How small can Np⁷⁹⁺ be?

Np⁷⁹⁺ (silicon-like neptunium) has 14 electrons and a fixed nucleus, with H = Σᵢ(−½∇ᵢ² − 93/rᵢ) + W (continuum, nonrelativistic, atomic units), where W sums 1/rᵢⱼ over 91 pairs. What do bounds on energies prove about ⟨Σrᵢ⟩, ⟨Σrᵢ²⟩ and ⟨Σ1/rᵢ²⟩ in an exact ground state, of energy E?

Bounds are rounded outwards (lower ones down, upper ones up), as are the two percentages that pin ⟨Σ1/rᵢ²⟩. The gap and percentages come from the printed numbers.

The Hartree–Fock determinant [Ne] 3s² 3p² ³P gives E ≤ −18063. So for an observable A and any number t, a lower bound L on H + tA gives, in the ground state, t⟨A⟩ ≥ L − E ≥ L + 18063. Smearing the 14 electrons to Gaussians of width s lowers their repulsion, and their difference from a screening charge (charges q shaped like exp(−r²/a²)) has a positive Coulomb energy. Dropping that square gives Onsager's inequality W ≥ Σᵢu(rᵢ) − D, with u(r) = maxₛ[Σq erf(r/√(a² + s²))/r − 1/(√(2π)s)] and D = ΣΣqq′/√(π(a² + a′²)). That leaves independent electrons, whose lowest levels we add up. At t = 0, (q, a) = (1.8, 0.016), (6.7, 0.048), (5.4, 0.13) gives D ≤ 1190.66 (the unrounded sum of self-energies near 80.8, 373, 89.5 and cross terms near 269, 83.7, 295). At a few radii, with one term for each Gaussian and the smeared electron's self-energy last, adding the terms as rounded:

r | best s | u(r) | screened charge 93 − ru
0.01 | 0.011 | 96 + 151 + 47 − 36 = 258 | 90.4
0.02 | 0.014 | 73 + 144 + 46 − 28 = 235 | 88.3
0.05 | 0.025 | 35.4 + 108.4 + 43.9 − 16.0 = 171.7 | 84.4
0.1 | 0.045 | 17.9 + 64.9 + 37.6 − 8.9 = 111.5 | 81.9
0.2 | 0.092 | 9.0 + 33.3 + 25.0 − 4.3 = 63.0 | 80.4

Lower bounds on the filled levels of −½∇² − 93/r + u are 1s² −4081.38, 2s² −926.53, 2p⁶ −911.08, 3s² −389.84, 3p² −383.84, so E ≥ −17029.66 − 1190.66 ≥ −18221. That gap, 158 or 0.87% of the upper bound's size, gets divided by t, so t can't be small, while a large t distorts the atom.

The virial theorem puts the kinetic energy at T ≤ 18221. Hardy's inequality gives ⟨Σ1/rᵢ²⟩ ≤ 8T ≤ 145768. Filling oscillator shells, 2 × 1.5 + 6 × 2.5 + 6 × 3.5 = 39, gives ⟨Σrᵢ²⟩ ≥ 39²/2T ≥ 0.041. Filling hydrogenic ones gives ⟨Σ1/rᵢ⟩ ≤ 2√((2/2 + 8/8 + 4/18)T) ≤ 403, so ⟨Σrᵢ⟩ ≥ 14²/403 ≥ 0.48. Adding tA to the one-electron potential, and refitting the screening, gives, around the best t:

A | t | L | ⟨A⟩
Σ1/rᵢ² | −0.015 | −18926 | ≤ 57534
Σ1/rᵢ² | −0.03 | −19745 | ≤ 56067
Σ1/rᵢ² | −0.07 | −22867 | ≤ 68629
Σ1/rᵢ² | 0.015 | −17603 | ≥ 30666
Σ1/rᵢ² | 0.03 | −17062 | ≥ 33366
Σ1/rᵢ² | 0.07 | −15867 | ≥ 31371
Σrᵢ | 1000 | −17209 | ≥ 0.85
Σrᵢ | 2000 | −16307 | ≥ 0.87
Σrᵢ | 5000 | −13803 | ≥ 0.85
Σrᵢ² | 5000 | −17709 | ≥ 0.070
Σrᵢ² | 10000 | −17314 | ≥ 0.074
Σrᵢ² | 20000 | −16620 | ≥ 0.072

With the term 10000r², (q, a) = (1.7, 0.016), (6.1, 0.047), (6.1, 0.088) gives D ≤ 1343.96 and, per electron, the lower bounds 1s² −4063.15, 2s² −865.18, 2p⁶ −862.13, 3d⁴ −235.15, so H + tA ≥ −15970.04 − 1343.96 ≥ −17314. Hence ⟨Σrᵢ²⟩ ≥ (−17314 + 18063)/10000 ≥ 0.074. Compared with t = 0, this filling has 4 more in 3d, with 2 fewer in 3s and 2 fewer in 3p.

With the term 2000r, (q, a) = (1.8, 0.016), (6.4, 0.047), (5.8, 0.09) gives D ≤ 1380.80 and, per electron, the lower bounds 1s² −4028.36, 2p⁶ −786.66, 2s² −782.71, 3d⁴ −145.96, so H + tA ≥ −14925.94 − 1380.80 ≥ −16307. Hence ⟨Σrᵢ⟩ ≥ (−16307 + 18063)/2000 ≥ 0.87.

The term −0.03/r² lowers the effective l of s states to √(¼ − 0.06) − ½ = −0.064. Then (q, a) = (1.8, 0.015), (6.7, 0.046), (5.5, 0.13) gives D ≤ 1236.47 and, per electron, the lower bounds 1s² −4681.39, 2s² −991.67, 2p⁶ −928.49, 3s² −407.25, 3p² −388.40, so H + tA ≥ −18508.36 − 1236.47 ≥ −19745. Hence ⟨Σ1/rᵢ²⟩ ≤ (−19745 + 18063)/(−0.03) ≤ 56067.

For comparison, per electron in the determinant's (not canonical) orbitals:

subshell | ⟨1/r²⟩ | ⟨r⟩ | ⟨r²⟩
1s | 17135 | 0.0162 | 0.000353
2s | 1993 | 0.0671 | 0.00526
2p | 662 | 0.0566 | 0.00385
3s | 544 | 0.156 | 0.0277
3p | 181 | 0.147 | 0.0248
sum over all 14 | 43678 | 1.11 | 0.139

So ⟨Σ1/rᵢ²⟩, of which 1s supplies 78%, is pinned between 76% and 129% of the determinant's value. The bound on ⟨Σrᵢ⟩ reaches 78% (from T alone, 43%), and that on ⟨Σrᵢ²⟩, of which 3s supplies 40%, reaches 53% (from T alone, 29%). Neither gets an upper bound, since for t < 0 the energy is unbounded below.